Raising a 2-RDM bound without knowing the answer: 8 electrons in 8 orbitals of Cr(CH₂)Cl₄ with its Cr–C bond stretched to 4.50 Å

Cr(CH₂)Cl₄, square pyramidal at the metal, with its Cr–C bond stretched from 1.84 to 4.50 Å. Bond lengths in Å: Cr–Cl5, Cr–Cl6, Cr–Cl7, Cr–Cl8 2.20. We keep 8 electrons in 8 delocalized RHF/def2-SVP orbitals, named by their main parts, and freeze the other 92. Filled in the mean field: 1 = σ(Cr–Cl5) + σ(Cr–Cl6) + σ(Cr–Cl7) + σ(Cr–Cl8), 2 = σ(Cr–Cl5) + σ(Cr–Cl6) − σ(Cr–Cl7) − σ(Cr–Cl8), 3 = σ(Cr–Cl5) − σ(Cr–Cl6), 4 = σ(Cr–Cl7) − σ(Cr–Cl8). Empty: 5 = dx²−y²(Cr) − p(Cl5) + p(Cl6) − p(Cl7) + p(Cl8), 6 = dyz(Cr), 7 = dxy(Cr), 8 = s(Cr).

H = Σ h_pq E_pq + ½ Σ (pq|rs)(E_pq E_rs − δ_qr E_ps), where E_pq = a_p†a_q + b_p†b_q, and a and b annihilate up and down electrons. Our bounds are for this finite model, defined by these rounded integrals, with h_pq = h_qp, (pq|rs) = (qp|rs) = (rs|pq) and all others zero. Repulsion integrals under 10 were replaced by their mean field. All energies are in millihartree.
h11 = −2670, h22 = −2866, h33 = −2492, h44 = −2408, h55 = −2348, h66 = −2806, h77 = −2930, h88 = −1869, h12 = −82, h15 = 119, h18 = −117, h25 = 352, h28 = 14, h36 = −219, h58 = −6
(11|11) = 318, (11|22) = 324, (11|33) = 326, (11|44) = 269, (11|55) = 306, (11|66) = 338, (11|77) = 342, (11|88) = 260, (22|22) = 439, (22|33) = 293, (22|44) = 331, (22|55) = 384, (22|66) = 463, (22|77) = 497, (22|88) = 305, (33|33) = 363, (33|44) = 224, (33|55) = 300, (33|66) = 330, (33|77) = 319, (33|88) = 248, (44|44) = 360, (44|55) = 276, (44|66) = 273, (44|77) = 298, (44|88) = 253, (55|55) = 364, (55|66) = 429, (55|77) = 449, (55|88) = 279, (66|66) = 634, (66|77) = 608, (66|88) = 332, (77|77) = 681, (77|88) = 338, (88|88) = 255
(12|12) = 42, (13|13) = 128, (14|14) = 60, (15|15) = 42, (16|16) = 11, (18|18) = 19, (23|23) = 23, (24|24) = 101, (25|25) = 114, (26|26) = 12, (28|28) = 14, (35|35) = 53, (36|36) = 34, (38|38) = 12, (45|45) = 46, (48|48) = 21, (56|56) = 14, (58|58) = 18, (67|67) = 24
(11|12) = 28, (11|25) = −35, (11|36) = 14, (11|58) = −11, (22|12) = 14, (22|15) = −53, (22|18) = 28, (22|25) = −113, (22|36) = 60, (22|58) = 15, (33|12) = 51, (33|15) = 35, (33|25) = −30, (33|28) = −15, (33|58) = −30, (44|12) = −44, (44|15) = −47, (44|28) = 18, (44|36) = 22, (44|58) = 34, (55|12) = 33, (55|15) = −28, (55|18) = 17, (55|25) = −101, (55|36) = 44, (66|12) = 61, (66|15) = −51, (66|18) = 52, (66|25) = −182, (66|28) = −19, (66|36) = 97, (77|12) = 51, (77|15) = −64, (77|18) = 55, (77|25) = −197, (77|28) = −22, (77|36) = 95, (88|12) = 10, (88|15) = −20, (88|18) = 17, (88|25) = −51, (88|36) = 29
(12|15) = 16, (12|25) = −37, (12|28) = −10, (12|58) = −22, (13|16) = −25, (13|23) = 52, (13|26) = −10, (13|35) = 75, (13|38) = −27, (13|56) = −21, (14|24) = −77, (14|45) = −49, (14|48) = −24, (15|18) = −13, (15|25) = 29, (15|28) = −11, (15|36) = −27, (15|58) = −20, (16|23) = −10, (16|35) = −19, (18|25) = −33, (18|36) = 17, (23|35) = 29, (23|38) = −11, (23|56) = −11, (24|45) = 63, (24|48) = 32, (25|28) = 17, (25|36) = −47, (26|35) = −10, (35|38) = −22, (35|56) = −11, (45|48) = 27

We want a good lower bound on the energy E of the lowest singlet, and will compare with a trial state only at the end. The variational 2-RDM (two-electron reduced density matrix) lower bound, or bootstrap, is a semidefinite program. Its unknowns are the one- and two-body moments (expectation values), and it minimizes ⟨H⟩ under conditions that the true state meets. The moments that it finds, the minimizer, need not be those of any state. They can be taken real, and averaged over spin rotations and the changes of orbitals' signs that leave H unchanged. We start with the sum rules ⟨N⟩ = 8, ⟨E_pq N⟩ = 8⟨E_pq⟩ and ⟨S²⟩ = 0, and with ⟨O†O⟩ ≥ 0 for every O that removes two electrons (the P condition), adds two (Q) or moves one (G). At each step we try further conditions, going on to larger ones, up to a limit, if none gains much. We shortlist them by their results, and from that list keep the cheapest that gains at least nine tenths as much as the best.

For orbital 1, say, α1 = a1†a1, β1 = b1†b1, α1′ = 1 − α1, n1 = E11, m1 = 2 − n1, S1 is its spin, and z1, s1 and d1 project on zero, single and double occupation. Numbers are computed in floating point unless they are called proved. Proved bounds are rounded outwards. Unproved energies and gains can be off by 1 in their last digit, as we round them so that they add up. Working uses the printed numbers, an expectation value given without working uses the unrounded moments, and a 0 may be a small number rounded.

Step 1. P, Q and G give −13085.309. We show a few of the moments, rounded, in units of 10⁻⁴.
moment | meaning | minimizer
n5 | electrons in orbital 5 | 783
n6 | electrons in dyz(Cr) | 698
m3 | holes in orbital 3 | 685
m2n5 | holes in orbital 2 times electrons in orbital 5 | 1093
m3n6 | holes in orbital 3 times electrons in dyz(Cr) | 875
m3n5 | holes in orbital 3 times electrons in orbital 5 | 581
S3·S6 | spin correlation of orbital 3 and dyz(Cr) | −330
S2·S5 | spin correlation of orbital 2 and orbital 5 | −122
S5·S6 | spin correlation of orbital 5 and dyz(Cr) | −75
E52E63 | electrons from orbital 2 to orbital 5 and from orbital 3 to dyz(Cr) | 2618
E52² | a pair from orbital 2 to orbital 5 | −2518
E63 | an electron from orbital 3 to dyz(Cr) | 1833

Erdahl's T1 condition is ⟨O†O + OO†⟩ ≥ 0 for any sum O of products of three annihilators. The three-body terms cancel. T2 is like T1, but for products of a creator followed by two annihilators. The negative eigenvalues of the whole T1 matrix, over spin orbitals, add up to −1775 in those units, with most weight on products of the orbitals 348 (8%), 366 (7%), 255 (5%) and 356 (5%). Those of T2 add up to −9057, led by 3†25 (4%), 5†36 (4%), 2†36 (3%) and 2†35 (3%).

To find the numbered tests, we scan thousands of simple inequalities at the minimizer, and pick a few that it breaks, favouring short ones with a large estimated gain.

(1) An odd number of electrons in orbitals 3, 4 and 8 leaves a net spin. With Y = m3 + m4 − n8 − 1 and T = S3 − S4 − S8, Y + 2Tz is odd, so its square is at least 1, and averaging over rotations gives 3Y² + 4T² ≥ 3.
⟨Y²⟩ = ⟨1 − m3 − m4 + 3 n8 + 2 z3 + 2 z4 + 2 d8 + 2 m3m4 − 2 m3n8 − 2 m4n8⟩ = 10000 − 685 − 147 + 3(103) + 2(128) + 2(63) + 2(33) + 2(1) − 2(135) − 2(114) = 9429
⟨T²⟩ = ⟨¾ s3 + ¾ s4 + ¾ s8 − 2 S3·S4 − 2 S3·S8 + 2 S4·S8⟩ = ¾(429) + ¾(21) + ¾(37) − 2(0) − 2(0) + 2(−5) ≈ 355
⟨3Y² + 4T² − 3⟩ = 3(9429) + 4(355) − 30000 = −293, which is impossible.

(2) The spin of orbital 2 can couple to orbital 4 only while that holds one electron, and S2·S4 is −¾ in a singlet and ¼ in a triplet. So S2·S4 ≤ ¼ s4.
⟨¼ s4 − S2·S4⟩ = ¼(21) − 15 = −9.75, which is impossible.

T2′ extends T2 by letting each of its two squares add its own single annihilators, on any of the same orbitals, to O. Braces limit O to some orbitals. Three sets in braces give the orbitals for each of O's three factors. Doublet or quartet limits O to that spin. We can ask that a few orbitals have a positive reduced density matrix, with only the electron numbers and spins that the other orbitals can complete. Its higher moments are new unknowns, shared with any other condition on those orbitals.
A condition's cost is its number of Lagrange multipliers: one for an equation or inequality, and r(r + 1)/2 for each spin block with r rows, which makes 6304 for P, Q and G. Its least eigenvalue is that of its matrix at the current minimizer, in the moments' units, with a row for each distinct product of operators. Its gain is the rise in the bound when we add it and solve again. A density matrix has a row for each allowed state. Higher moments are chosen to make the least eigenvalue as large as possible, even where kept conditions share them.
To search for good orbitals for a type of condition, we estimate the gains of many choices, solve with up to three of the most promising, and list the best. Other candidates may just take the orbitals of a numbered test. In all we solve with 14 conditions, and list 9.
condition | cost | least eigenvalue | gain
(1) alone | 1 | – | 0.062
(2) alone | 1 | – | 0.033
density matrix of {2,4} | 15 | −4.9 | 0.033
T2′ on {2,4} | 81 | −12 | 0.022
(1) for every choice of orbitals | 168 | – | 0.088
T2 on {3,5}†{3,5}{1,2,5} | 308 | −59 | 0.504
T2′ on {2,3,5,6}†{6}{3,5} | 336 | −35 | 0.199
density matrix of {1,2,3,5} | 945 | −1.5 | 1.182
doublet T1 on {3,6}{1,2,3,5}{1,2,5,6,8} | 1128 | −98 | 1.625
We keep doublet T1 on {3,6}{1,2,3,5}{1,2,5,6,8}, and the bound rises to −13083.684.

Step 2. From here on we mostly pick moments that have changed a lot, or that a test below depends on.
moment | meaning | last minimizer | minimizer
m2 | holes in orbital 2 | 644 | 612
S2·S6 | spin correlation of orbital 2 and dyz(Cr) | 12 | 46
S3·S7 | spin correlation of orbital 3 and dxy(Cr) | −1 | −27
S4·S6 | spin correlation of orbital 4 and dyz(Cr) | −14 | −26
E54² | a pair from orbital 4 to orbital 5 | −970 | −1074

The negative eigenvalues of T1 add up to −728, led by 348 (12%), 257 (10%), 255 (6%) and 227 (5%). Those of T2 add up to −4412, led by 3†25 (4%), 2†25 (3%), 2†35 (3%) and 4†25 (2%).

(3) This tests the amplitude for moving two electrons from orbitals 2 and 5 to orbital 3 and dyz(Cr) with the T1 operators u = a2a5a7 and v = a3a6a7, writing (u,v) for ⟨u†v + vu†⟩.
(u,u) = ⟨α2α5α7 + α2′α5′α7′⟩ = ⟨½ m2 − ¼ m2n5 − ¼ m2n7 + ¼ n5n7 + ⅓ S2·S5 + ⅓ S2·S7 + ⅓ S5·S7⟩ = ½(612) − ¼(999) − ¼(110) + ¼(53) + ⅓(−133) + ⅓(−13) + ⅓(7) ≈ −4.3, which is already impossible
(v,v) = ⟨α3α6α7 + α3′α6′α7′⟩ = ⟨½ m3 − ¼ m3n6 − ¼ m3n7 + ¼ n6n7 + ⅓ S3·S6 + ⅓ S3·S7 + ⅓ S6·S7⟩ = ½(667) − ¼(674) − ¼(57) + ¼(1) + ⅓(−301) + ⅓(−27) + ⅓(0) ≈ 42
(u,v) = ⟨a3†a6†a5a2⟩ = ⟨⅙ E32E65 − ⅙ E62E35⟩ = ⅙(181) − ⅙(49) = 22
For O = 2u − v, (O,O) = 4(−4.3) + 42 − 4(22) ≈ −63, which is impossible.

(4) An odd number of electrons in dyz(Cr) and dxy(Cr) leaves a net spin. With Y = n6 + n7 − 1 and T = 2 S4 + S6 + S7, Y + 2Tz is odd, so 3Y² + 4T² ≥ 3.
⟨Y²⟩ = ⟨1 − n6 − n7 + 2 d6 + 2 d7 + 2 n6n7⟩ = 10000 − 635 − 65 + 2(61) + 2(12) + 2(1) = 9448
⟨T²⟩ = ⟨3 s4 + ¾ s6 + ¾ s7 + 4 S4·S6 + 4 S4·S7 + 2 S6·S7⟩ = 3(22) + ¾(513) + ¾(41) + 4(−26) + 4(−10) + 2(0) = 337.5
⟨3Y² + 4T² − 3⟩ = 3(9448) + 4(337.5) − 30000 = −306, which is impossible.

We solve with 26 conditions, and list 12. From a long list like this one we also drop some at random, but never the best of all.
condition | cost | least eigenvalue | gain
(3) alone | 1 | – | 0.104
T1 on {7}{2,3}{5,6} | 46 | −13 | 0.104
(4) for every choice of orbitals | 168 | – | 0.084
T2 on {2,4}†{2,4}{1,2,5} | 308 | −15 | 0.155
T2′ on {2,4,5} | 606 | −21 | 0.128
density matrix of {1,2,3,5} | 945 | −0.85 | 0.538
density matrix of {2,4,5,8} | 945 | −0.71 | 0.690
T2′ on {3,5,8}†{1,2}{1,2,3,5} | 1201 | −34 | 0.200
T2 on {1,2,3,4}†{4,5}{1,2,3,5,6} | 3592 | −24 | 0.324
T2′ on {1,2,3,5}†{1,2,3,5,6}{1,2,3,5,6} | 6925 | −52 | 0.620
T1 on {1,2,3,4,5,6,8} | 6958 | −36 | 1.262
quartet T2 on {1,2,3,4,5,8}†{1,3,4,5,6,8}{2,3,4,5,6,8} | 8001 | −26 | 1.364
We keep T1 on {1,2,3,4,5,6,8}, and the bound rises to −13082.422.

Step 3.
moment | meaning | last minimizer | minimizer
m4 | holes in orbital 4 | 151 | 107
m4n6 | holes in orbital 4 times electrons in dyz(Cr) | 86 | 19
S4·S7 | spin correlation of orbital 4 and dxy(Cr) | −10 | −1
E63² | a pair from orbital 3 to dyz(Cr) | −993 | −1101
E82² | a pair from orbital 2 to s(Cr) | 18 | −111

The negative eigenvalues of T1 add up to −40, led by 257 (29%), 227 (20%), 367 (9%) and 237 (7%). Those of T2 add up to −1184, led by 2†25 (4%), 3†25 (4%), 2†35 (4%) and 5†35 (3%).

(5) The spin of orbital 4 can't pair fully with dyz(Cr) and dxy(Cr) at once. They have spin j ≤ 1, and its product with a spin ½ is at least −(j + 1)/2. So S4·(S6 + S7) ≥ −s4.
⟨s4 + S4·S6 + S4·S7⟩ = 6 + (−12) + (−1) = −7, which is impossible.

(6) W = 2 S4·S6 + S4·S7 vanishes unless orbital 4 has an unpaired electron. If only orbital 6 has one too, W ≥ −3/2, and if only 7 has, W ≥ −¾. If both have, W is ¾ in the quartet and −¾ ± ½√3 in the doublets. So, rounding down, W ≥ −(13/8) s4.
⟨(13/8) s4 + 2 S4·S6 + S4·S7⟩ = (13/8)(6) + 2(−12) + (−1) = −15.25, which is impossible.

We solve with 13 conditions, and list 11.
condition | cost | least eigenvalue | gain
(6) alone | 1 | – | 0.046
(5) alone | 1 | – | 0.038
(6) for every choice of orbitals | 336 | – | 0.047
density matrices of {2,3,4,6} and {3,4,6,7} | 1890 | −0.11 | 0.071
T2 on {1,2,3,5,8}†{5,6}{1,2,3,5} | 3480 | −7.9 | 0.041
doublet T1 on {2,6,7}{3,5,6,7,8}{1,2,3,5,6,7} | 3655 | −4.8 | 0.009
quartet T2 on {1,2,3,4,5,8}†{1,3,4,5,6,8}{2,3,4,5,6,8} | 8001 | −12 | 0.421
T2′ on {1,2,3,5,8}†{2,3,5,8}{2,3,5,6,8} | 10053 | −22 | 0.359
all of T1 | 15792 | −5.1 | 0.046
T2 on {1,2,3,5,6,8}†{1,2,3,5,6}{1,2,5,6,8} | 25005 | −21 | 0.737
quartet T2 | 25200 | −15 | 0.520
We keep T2 on {1,2,3,5,6,8}†{1,2,3,5,6}{1,2,5,6,8}, and the bound rises to −13081.685.

Step 4.
moment | meaning | last minimizer | minimizer
m3n7 | holes in orbital 3 times electrons in dxy(Cr) | 31 | 1
m4n7 | holes in orbital 4 times electrons in dxy(Cr) | 7 | 37
S3·S7 | spin correlation of orbital 3 and dxy(Cr) | −21 | 0
E51² | a pair from orbital 1 to orbital 5 | −539 | −562
E63E25 | electrons from orbital 3 to dyz(Cr) and from orbital 5 to orbital 2 | −482 | −464

The negative eigenvalues of T1 add up to −17, led by 227 (29%), 127 (17%), 255 (11%) and 257 (11%). Those of T2 add up to −296, led by 2†25 (6%), 2†45 (6%), 5†48 (4%) and 4†45 (4%).

We solve with 5 conditions, and list 4.
condition | cost | least eigenvalue | gain
density matrix of {2,4,5,8} | 945 | −0.18 | 0.137
doublet T1 | 14196 | −3.2 | 0.017
quartet T2 | 25200 | −2.3 | 0.044
T2′ on {1,2,3,5,6,7,8}†{2,4,5,6,7}{2,4,5,6,7,8} | 39756 | −11 | 0.219
The last addition has cut the gain of quartet T2 from 0.520 to 0.044. We keep T2′ on {1,2,3,5,6,7,8}†{2,4,5,6,7}{2,4,5,6,7,8}, and the bound rises to −13081.466.

We stop here, as the conditions' gains have become small next to their total so far.

How much is still missing? The bound has risen by 3.843, while the sum of T2's negative eigenvalues, in units of 10⁻⁴, has gone from −9057 to −146. But that sum can't see what T2 itself misses, so a small one doesn't mean a small gap. To know, we need an upper bound.
A configuration lists the number of electrons in each orbital. The upper bound comes from a trial state, here the lowest singlet eigenvector, at −13080.333. Its main configurations, with their weights rounded down, are 22220000 92.2%, 22120100 2.0%, 21121100 1.8%, 20222000 1.4%, 12121100 0.41%, 22022000 0.36%. So the gap was 4.976 and is now 1.133, with 77% of it closed.

These four additions cost 72847. Leaving out each addition in turn would lose 0.000, 0.094, 0.420 and 0.219. So doublet T1 on {3,6}{1,2,3,5}{1,2,5,6,8} could now be dropped. For comparison, P, Q and G would leave 2.043 with all of T1 at a cost of 15792, or 0.312 with all of T2′ at a cost of 164856.

For the conditions that we kept, the Lagrange multipliers write H as a constant plus terms with nonnegative expectation values (a sum-of-squares certificate, too long to print). Rounding them and the trial state, checking in exact arithmetic and rounding the result outwards proves −13081.467 ≤ E ≤ −13080.333.
Evaluating the certificate in the trial state shows where the remaining gap is, rounded so as to add up: 0.015 in P, 0.069 in Q, 0.435 in G, 0.140 in T1 on {1,2,3,4,5,6,8}, 0.311 in T2 on {1,2,3,5,6,8}†{1,2,3,5,6}{1,2,5,6,8} and 0.163 in T2′ on {1,2,3,5,6,7,8}†{2,4,5,6,7}{2,4,5,6,7,8}. The other condition has under 0.001.